Gap of a frustration-free condensate with 3 modes

N bosons with annihilators a, b, c have the Hamiltonian H/N, where H = 2B₁†B₁ + 2B₂†B₂ + 3B₃†B₃ + 2B₄†B₄ and
B₁ = 2ab − ac
B₂ = ab − 2b²
B₃ = ac − 2bc
B₄ = 2bc − c²
Bound the least nonzero level Δ as N → ∞.

All bounds are rounded outwards (lower ones down, upper ones up). The percentage width comes from the printed bounds.

H is a sum of positive terms hᵢⱼ, one for each pair of particles. On monomials in the creation operators it acts by differentiation, and is an integer matrix. Two particles: H = [[10,−4,−8,0,0], [−4,5,0,−6,0], [−4,0,16,0,0], [0,−6,0,20,−8], [0,0,0,−4,4]] on ab,ac,b²,bc,c²; and H = 0 on any other pair. So a pair term has norm at most 23.732.

Upper bounds. A condensate φ on which every B vanishes has zero energy. Move one boson to an eigenvector of the weighted sum of ∇B∇Bᵀ/|φ|². That state is an eigenstate of H/N up to an error of order 1/√N, so each nonzero eigenvalue x is at least Δ. For example, by amplitudes a:b:c,
1:0:0 has [[0,0,0], [0,10,−4], [0,−4,5]], x(x² − 15x + 34) = 0, so Δ ≤ (15 − √89)/2 ≤ 2.784.
2:1:2 has [[14,−28,0], [−28,120,−32], [0,−32,16]]/9, x(9x² − 150x + 224) = 0, so Δ ≤ (25 − √401)/3 ≤ 1.6584.

Lower bounds. H² sums products of pair terms that coincide (≥ 0), share one particle (T) or are disjoint (R ≥ 0). If T + tR ≥ κH for n particles and some fixed t, averaging over the n-subsets of N particles gives T + tR(n − 3)/(N − 3) ≥ κH(N − 2)/(n − 2). For large N the left side is at most H², so Δ ≥ κ/(n − 2). For n = 3, κ is the least generalized eigenvalue away from the zero mode. On the class of connected states on which H acts:
a²b,a²c,ab²,abc,ac²,b³,b²c,bc²,c³: H = [[20,−8,−8,0,0,0,0,0,0], [−8,10,0,−6,0,0,0,0,0], [−8,0,36,−4,0,−24,0,0,0], [0,−12,−8,35,−16,0,−20,0,0], [0,0,0,−8,14,0,0,−12,0], [0,0,−8,0,0,48,0,0,0], [0,0,0,−10,0,0,56,−8,0], [0,0,0,0,−12,0,−8,44,−24], [0,0,0,0,0,0,0,−8,12]], T = [[232,−120,−240,56,0,192,0,0,0], [−120,82,80,−120,48,0,120,0,0], [−240,80,1000,−224,64,−1392,32,0,0], [112,−240,−448,964,−472,96,−1312,256,0], [0,48,64,−236,266,0,224,−396,144], [64,0,−464,16,0,1632,0,0,0], [0,120,32,−656,224,0,2176,−608,192], [0,0,0,128,−396,0,−608,1352,−768], [0,0,0,0,48,0,64,−256,192]], κ = −2.213
That proves nothing.

Lower bounds on Δ as n grows. Knabe's version uses only the n-particle gap ε and the pair term's norm, and the other columns are κ/(n − 2):
n | largest matrix | gap ε of H ≥ | Knabe (ε − 23.732)/(n − 2) | t = 0 | t = 1 | t = 100 | seconds
3 | 9 | 4.459 | none | fails (≈ −2.2) | fails (≈ −2.2) | fails (≈ −2.2) | 0.01
4 | 14 | 5.489 | none | fails (≈ −1.4) | fails (≈ −1.4) | fails (≈ −0.74) | 0.01
5 | 20 | 6.497 | none | fails (≈ −1.0) | fails (≈ −0.83) | 0.0892 | 0.01
7 | 35 | 8.755 | none | fails (≈ −0.55) | fails (≈ −0.20) | 1.06 | 0.02
10 | 65 | 12.96 | none | fails (≈ −0.22) | 0.385 | 1.55 | 0.03
15 | 135 | 21.38 | none | 0.0283 | 0.980 | 1.640 | 0.1
25 | 350 | 38.38 | 0.636 | 0.215 | 1.36 | 1.6494 | 1

So 1.6494 ≤ Δ ≤ 1.6584, a width of 0.54% of the upper bound. A worst state (uncertified) at n = 25, t = 100 has mean composition 45:11:44%, against 44:11:44% (100% in all before rounding) for the best condensate above.